The band edge of a layered potential

(a) A particle on the line has H = −d²/dx² + V (ħ²/2m = 1). V is periodic, and each period has layers of widths w = (1/4, 1/4, 1, 1) and heights h = (0, 2, 1, 10). Enclose the bottom E₀ of the spectrum.
(b) As in (a), with h = (0, 4, 1, 10).
(c) As in (a), with h = (0, 6, 1, 10).

Bounds are rounded outwards (lower ones down, upper ones up), the free gap is rounded down, and the rank-one test's sum is rounded up. Percentages come from the rounded numbers as printed.

(a) The bottom belongs to a periodic function, and H ≥ V + W′ − W² for any W. The mean of V is μ = (1/2 + 1 + 10)/(5/2) = 23/5, an upper bound. With W′ = μ − V, W passes the interfaces at 0, 23/20, 9/5, 27/5, 0 plus a constant, so centring it gives E₀ ≥ 23/5 − (27/10)² = −269/100 = −2.69, no better than min V.

On one period −d²/dx² ≥ Δ(1 − |1⟩⟨1|), with Δ ≤ 4π²/(Σw)², the free gap, and |1⟩ the normalized constant. By Cauchy–Schwarz, H ≥ E if E < Δ and Σw/(h + Δ − E) ≤ Σw/Δ. Here 16π²/25 > 25/4 = Δ, and E = 5/2 passes the rank-one test: 1/15 + 1/23 + 4/19 + 4/55 ≤ 0.3934 ≤ 2/5. So E₀ ≥ 5/2 = 2.5.

For an upper bound let g be periodic with mean zero and g″ = V − μ, so that ∫Vg = −∫g′². At depth t in each layer, the first-order correction is
  g = −1/5 + 109t/40 − 23t²/10: ∫g′² = 22717/19200, ∫g² = 8393/1024000
  g = 27/80 + 63t/40 − 13t²/10: ∫g′² = 7669/19200, ∫g² = 67973/1024000
  g = 13/20 + 37t/40 − 9t²/5: ∫g′² = 2953/1600, ∫g² = 8267/24000
  g = −9/40 − 107t/40 + 27t²/10: ∫g′² = 3889/1600, ∫g² = 11507/24000
In all ∫g′² = 11249/1920, ∫g² = 276017/307200 and ∫(V − μ)g² = 72879/64000. So 1 + (2/3)g gives E₀ ≤ 23/5 + (−11249/2160 + 24293/48000)/(5/2 + 276017/691200) < 2.979.

So 2.500 ≤ E₀ ≤ 2.979, a gap of 29% of the depth below V's mean (1.63). Numerically (uncertified) E₀ ≈ 2.9659. On the same scale the lower bounds −2.690 and 2.500 miss it by 347% and 29%, and the upper bounds 4.600 and 2.979 by 100% and 0.80%.

(b) The mean of V is μ = (1 + 1 + 10)/(5/2) = 24/5, an upper bound. With W′ = μ − V, W passes the interfaces at 0, 6/5, 7/5, 26/5, 0 plus a constant, so centring it gives E₀ ≥ 24/5 − (13/5)² = −49/25 = −1.96, no better than min V.

Here 16π²/25 > 25/4 = Δ, and E = 8/3 passes the rank-one test: 3/43 + 3/91 + 12/55 + 12/163 ≤ 0.3946 ≤ 2/5. So E₀ ≥ 8/3 > 2.666.

At depth t in each layer, the first-order correction is
  g = −9/40 + 51t/20 − 12t²/5: ∫g′² = 1569/1600, ∫g² = 699/128000
  g = 21/80 + 27t/20 − 2t²/5: ∫g′² = 1879/4800, ∫g² = 187/4000
  g = 23/40 + 23t/20 − 19t²/10: ∫g′² = 2119/1200, ∫g² = 2671/8000
  g = −7/40 − 53t/20 + 13t²/5: ∫g′² = 2707/1200, ∫g² = 3511/8000
In all ∫g′² = 863/160, ∫g² = 21119/25600 and ∫(V − μ)g² = 15197/16000. So 1 + (2/3)g gives E₀ ≤ 24/5 + (−863/180 + 15197/36000)/(5/2 + 21119/57600) < 3.275.

So 2.666 ≤ E₀ ≤ 3.275, a gap of 39% of the depth below V's mean (1.55). Numerically (uncertified) E₀ ≈ 3.2510. On the same scale the lower bounds −1.960 and 2.666 miss it by 336% and 38%, and the upper bounds 4.800 and 3.275 by 100% and 1.5%.

(c) The mean of V is μ = (3/2 + 1 + 10)/(5/2) = 5, an upper bound. With W′ = μ − V, W passes the interfaces at 0, 5/4, 1, 5, 0 plus a constant, so centring it gives E₀ ≥ 5 − (5/2)² = −5/4 = −1.25, no better than min V.

Here 16π²/25 > 25/4 = Δ, and E = 8/3 passes the rank-one test: 3/43 + 3/115 + 12/55 + 12/163 ≤ 0.388 ≤ 2/5. So E₀ ≥ 8/3 > 2.666.

At depth t in each layer, the first-order correction is
  g = −1/4 + 19t/8 − 5t²/2: ∫g′² = 613/768, ∫g² = 33/8192
  g = 3/16 + 9t/8 + t²/2: ∫g′² = 301/768, ∫g² = 1257/40960
  g = 1/2 + 11t/8 − 2t²: ∫g′² = 331/192, ∫g² = 313/960
  g = −1/8 − 21t/8 + 5t²/2: ∫g′² = 403/192, ∫g² = 77/192
In all ∫g′² = 1925/384, ∫g² = 9361/12288 and ∫(V − μ)g² = 1093/1536. So 1 + (2/3)g gives E₀ ≤ 5 + (−1925/432 + 1093/3456)/(5/2 + 9361/27648) < 3.542.

So 2.666 ≤ E₀ ≤ 3.542, a gap of 58% of the depth below V's mean (1.50). Numerically (uncertified) E₀ ≈ 3.4976. On the same scale the lower bounds −1.250 and 2.666 miss it by 317% and 55%, and the upper bounds 5.000 and 3.542 by 100% and 3.0%.